⁸⁵Br in the f5/2–p3/2–p1/2–g9/2 shell model with a contact force, spin 1/2

⁸⁵Br is modelled as seven protons outside an inert ⁷⁸Ni core, in the finite basis of the orbits 0f5/2, 1p3/2, 1p1/2 and 0g9/2 at ε = 0, 1.1, 2.5 and 4 MeV. They interact only through the contact force −C b³ δ(r₁ − r₂), for oscillator orbitals of length b, with C = 60 MeV. Bound E, the lowest of the 480 levels with spin I = 1/2 and either parity.

Bounds are rounded outwards (lower ones down, upper ones up). Gaps come from the printed numbers, and each set of other percentages is rounded to sum to 100%, counting any unlisted rest.

Some diagonal elements of the interaction V, in MeV:
f5/2–f5/2, J = 0, 2, 4: −2.19, −0.50, −0.21
f5/2–p3/2, J = 1…4: 0, −0.14, 0, −0.47
f5/2–p1/2, J = 2, 3: −0.49, 0
p3/2–p3/2, J = 0, 2: −2.16, −0.43
p3/2–p1/2, J = 1, 2: 0, −0.86
p1/2–p1/2, J = 0: −1.08
Between J = 0 pairs in f5/2, p3/2, p1/2, g9/2, V ≈ [−2.19, −1.01, −0.71, −2.35; −1.01, −2.16, −1.53, −1.21; −0.71, −1.53, −1.08, −0.85; −2.35, −1.21, −0.85, −2.87].

Average over all determinants of (f5/2)⁶ (p3/2)¹. Pair counts times means of the unrounded V are 15·(−0.438) for f5/2–f5/2 and 6·(−0.205) for f5/2–p3/2. With Σε = 1.1, this centroid, taken without regard to spin, is −6.70.

H is the sum over 21 pairs of V + (ε₁ + ε₂)/6, whose lowest eigenvalues are at least −5.535 (J = 0⁺), −1.480 (J = 0⁺), −1.465 (J = 2⁺) and −0.544 (J = 4⁺). So E ≥ 21·(−5.535) ≥ −116.24. By Sasaki's bound one pair state holds at most (7 − 1)/2 = 3 pairs, so filling the multiplets gives E ≥ 3·(−5.535) + 3·(−1.480) + 15·(−1.465) ≥ −43.02.

Minimizing ⟨H⟩ over two-body density matrices that obey necessary conditions gives a lower bound. Coupled to good angular momentum, the matrix has 65 entries, with ⟨I²⟩ = 3/4. D, Q and G require ⟨O†O⟩ ≥ 0 for O = aa, a†a† and a†a, and T1 and T2 require ⟨O†O + OO†⟩ ≥ 0 for a†a†a† and a†a†a, in blocks labelled by the rank and parity of O. Where a row's optimum clearly violates a block not yet imposed, one is named.
conditions | blocks, largest size | E ≥ | gap | violated eigenvalue | time
D | 13, 6 | −76.73 | 1105% | G(1⁺): −2.6 | 20 ms
DQ | 26, 6 | −76.73 | 1105% | G(1⁺): −2.5 | 40 ms
DG | 29, 9 | −12.05 | 56% | Q(0⁺): −0.13 | 70 ms
DQG | 42, 9 | −12.04 | 56% | T2(5/2⁻): −0.052 | 90 ms
+T1 | 63, 16 | −12.04 | 56% | T2(5/2⁻): −0.044 | 0.2 s
+T2 | 88, 50 | −11.79 | 52% | – | 1 s
From above, diagonalization in the better parity sector (6,700 states, 0.5 s) gives −8.57. So −11.79 ≤ E ≤ −8.57 MeV, with the lower bound from the +T2 row, whose own certificate isn't printed. Gaps to that upper bound are shares of 6.17 MeV, the depth of V's lowest eigenvalue.

In the trial state, the DQG certificate's squares make up its gap of 3.47 MeV (G 96%, D 3%, Q 1%). Of its 16 G blocks, these matter most. Listed, from unrounded values, are the lowest eigenvalue at the DQ optimum, the MeV lost if the block is dropped, its squares' value in the trial state, and the main transitions in its leading square.
block | eigenvalue | loss | value | transitions
(1⁺) | −2.54 | 6.1 | 0.94 | 36% g9/2→g9/2, 33% f5/2→f5/2, 8% p1/2→p1/2
(3⁺) | −2.42 | 0.86 | 0.12 | 94% g9/2→g9/2, 5% p3/2→p3/2
(2⁻) | −1.04 | 0.18 | 0.04 | 91% g9/2→f5/2, 9% f5/2→g9/2
(2⁺) | −2.48 | 0.053 | 1.61 | 52% p1/2→f5/2, 21% p3/2→f5/2, 10% f5/2→p3/2
(3⁻) | −0.70 | 0.024 | 0.02 | 56% g9/2→p3/2, 32% g9/2→f5/2, 10% p3/2→g9/2
(4⁻) | −0.70 | 0.019 | 0.38 | 74% g9/2→f5/2, 15% g9/2→p1/2, 6% p1/2→g9/2
(5⁻) | −0.70 | 0.014 | 0.19 | 39% g9/2→f5/2, 25% g9/2→p3/2, 21% g9/2→p1/2

The orbits' occupations (uncertified), and the number of pairs in the fullest J = 0 state:
optimum | f5/2 | p3/2 | p1/2 | g9/2 | pairs
DQ | 2.46 | 1.93 | 1.02 | 1.59 | 14.83
DQG | 4.32 | 1.60 | 0.37 | 0.70 | 2.09
+T1 | 4.31 | 1.61 | 0.37 | 0.70 | 2.09
+T2 | 4.24 | 1.70 | 0.40 | 0.67 | 2.10
diagonalization | 3.99 | 1.50 | 0.99 | 0.52 | 1.90

The lowest level of each of these spins, with the same H, has these two lower bounds and upper bound:
I | DQG | +T2 | E ≤
1/2 | −12.04 | −11.79 | −8.57
3/2 | −11.93 | −11.66 | −9.30
5/2 | −11.73 | −11.43 | −9.26
7/2 | −11.46 | −11.05 | −6.22
9/2 | −11.10 | −10.54 | −7.45
11/2 | −10.64 | −9.89 | −5.38
13/2 | −10.10 | −9.13 | −4.15
These figures can't order I = 1/2, 5/2, 7/2, 9/2 or 11/2 against I = 3/2. Above the I = 3/2 level, I = 13/2 lies at 0.17 to 7.51 MeV.